Stability against breakup of a biexciton with hole masses 3 and 1 and electron mass 1.5 in a plane

Four point charges move in a continuous plane, with H = Σ pᵢ²/2mᵢ + Σᵢ<ⱼ qᵢqⱼ/rᵢⱼ and ħ = 1. Particles 1 to 4 have charges +1, −1, −1, +1 and masses 3, 1.5, 1.5, 1. E is the bottom of the spectrum, at zero total momentum, with identical particles symmetric in space. Labels such as 12 name groups of particles. Is there a bound state, and by how much?

All bounds are rounded outwards (lower ones down, upper ones up), with T and the required −V rounded up. Percentages come from the printed numbers and, except the first trial function's, are rounded down.

By the HVZ theorem the continuum starts at the lowest breakup into two fragments. A trial energy proves binding only against lower bounds on those. A fragment with no attraction counts as 0, and a pair with attraction −g/r and ν = 1/mᵢ + 1/mⱼ has −2g²/ν. Triples are bounded below by a verified local energy (Barta) or by their pairs. Upper bounds come from Gaussians or from their own breakups. Rounded outwards:
12, 13: g = 1, ν = 1, energy −2
24, 34: g = 1, ν = 5/3, energy −1.2
123: [−2.2436, −2.2292], at least 11% below its pair 12
124, 134: [−2.0168, −2.0079], at least 0.39% below its pair 12
234: [−1.3664, −1.3562], at least 13% below its pair 24

The breakups, up to symmetry, are:
fragments | their charges | energy
12 + 34 | 0, 0 | −3.2
123 + 4 | −1, +1 | [−2.2436, −2.2292]
124 + 3 | +1, −1 | [−2.0168, −2.0079]
234 + 1 | −1, +1 | [−1.3664, −1.3562]
14 + 23 | +2, −2 | 0
The lowest is 12 + 34.

A first trial function is exp(−Σ aᵢⱼrᵢⱼ²), with a₁₂ = a₁₃ = 0.70, a₂₄ = a₃₄ = 0.23 and the rest zero. Its kinetic energy is Σaν ≈ (2 × 0.70 × 1 + 2 × 0.23 × 5/3) ≈ 2.17. Each ⟨1/r⟩ is √(2π/Ω), where Ω is the pair's resistance in a network of conductances aᵢⱼ: Ω₁₂ = Ω₁₃ = 1.252, Ω₁₄ = 2.888, Ω₂₃ = 2.151, Ω₂₄ = Ω₃₄ = 2.712. The potential energy is −2 × 2.240 + 1.475 + 1.709 − 2 × 1.522 ≈ −4.34. The total, about −2.17, is 32% short of −3.2000.

Sums of such Gaussians, symmetrized and with every aᵢⱼ locally optimized as a random search adds terms, under a growing cap on their widths, give in ball arithmetic the upper bounds U. Margins are relative, and rounded down.
Gaussians | U | margin below −3.2000 | seconds
1 | −2.60 | −18.8% | 0.02
3 | −3.18 | −0.625% | 0.07
8 | −3.42 | 6.87% | 0.2
20 | −3.4923 | 9.13% | 1
60 | −3.5090 | 9.65% | 2.5
200 | −3.5104 | 9.70% | 11

U first passes −3.2000 with eight Gaussians. The system is bound, by at least 0.310. A separate splitting of H into triples gives E ≥ −4.087, so the binding energy is at most 0.887.

In the last trial state (⟨1/r⟩ is rounded so as to raise the energy, and ⟨r⟩ is uncertified):
pairs | qᵢqⱼ | ⟨1/r⟩ | ⟨r⟩ | ⟨r⟩ of the pair alone
12, 13 | −1 | 2.9308 | 0.765 | 0.500
14 | +1 | 1.3254 | 1.17 | –
23 | +1 | 1.4020 | 1.12 | –
24, 34 | −1 | 1.9433 | 1.02 | 0.833
Its potential energy is thus V ≤ −7.0208, and its kinetic energy is found to be T ≤ 2.2202/m₁ + 1.4824/m₂ + 1.4824/m₃ + 0.79398/m₄. For other masses the same state, best dilated, gives E ≤ −V²/(4T). That proves binding if it's below each breakup whose fragments don't have opposite charges, since a 1/r tail binds any that do. For example:
change | T | E ≤ | those breakups ≥ | verdict
m₁ × 0.8 | 3.6956 | −3.334 | −3.047 (12 + 34) | bound
m₁ × 1.25 | 3.3626 | −3.664 | −3.343 (12 + 34) | bound
m₂ × 0.8 | 3.7577 | −3.279 | −3.091 (13 + 24) | bound
m₂ × 1.25 | 3.3130 | −3.719 | −3.508 (12 + 34) | bound
m₄ × 0.8 | 3.7091 | −3.322 | −3.044 (12 + 34) | bound
m₄ × 1.25 | 3.3518 | −3.676 | −3.364 (12 + 34) | bound
m₂ and m₃ × 0.8 | 4.0048 | −3.077 | −2.806 (12 + 34) | bound
m₂ and m₃ × 1.25 | 3.1153 | −3.955 | −3.613 (12 + 34) | bound
At the original masses it's enough that −V ≥ 6.7035 > √(4 × 3.5106 × 3.2000). The repulsions add up to at most 2.728 and can only raise thresholds, so they could all be 11% stronger.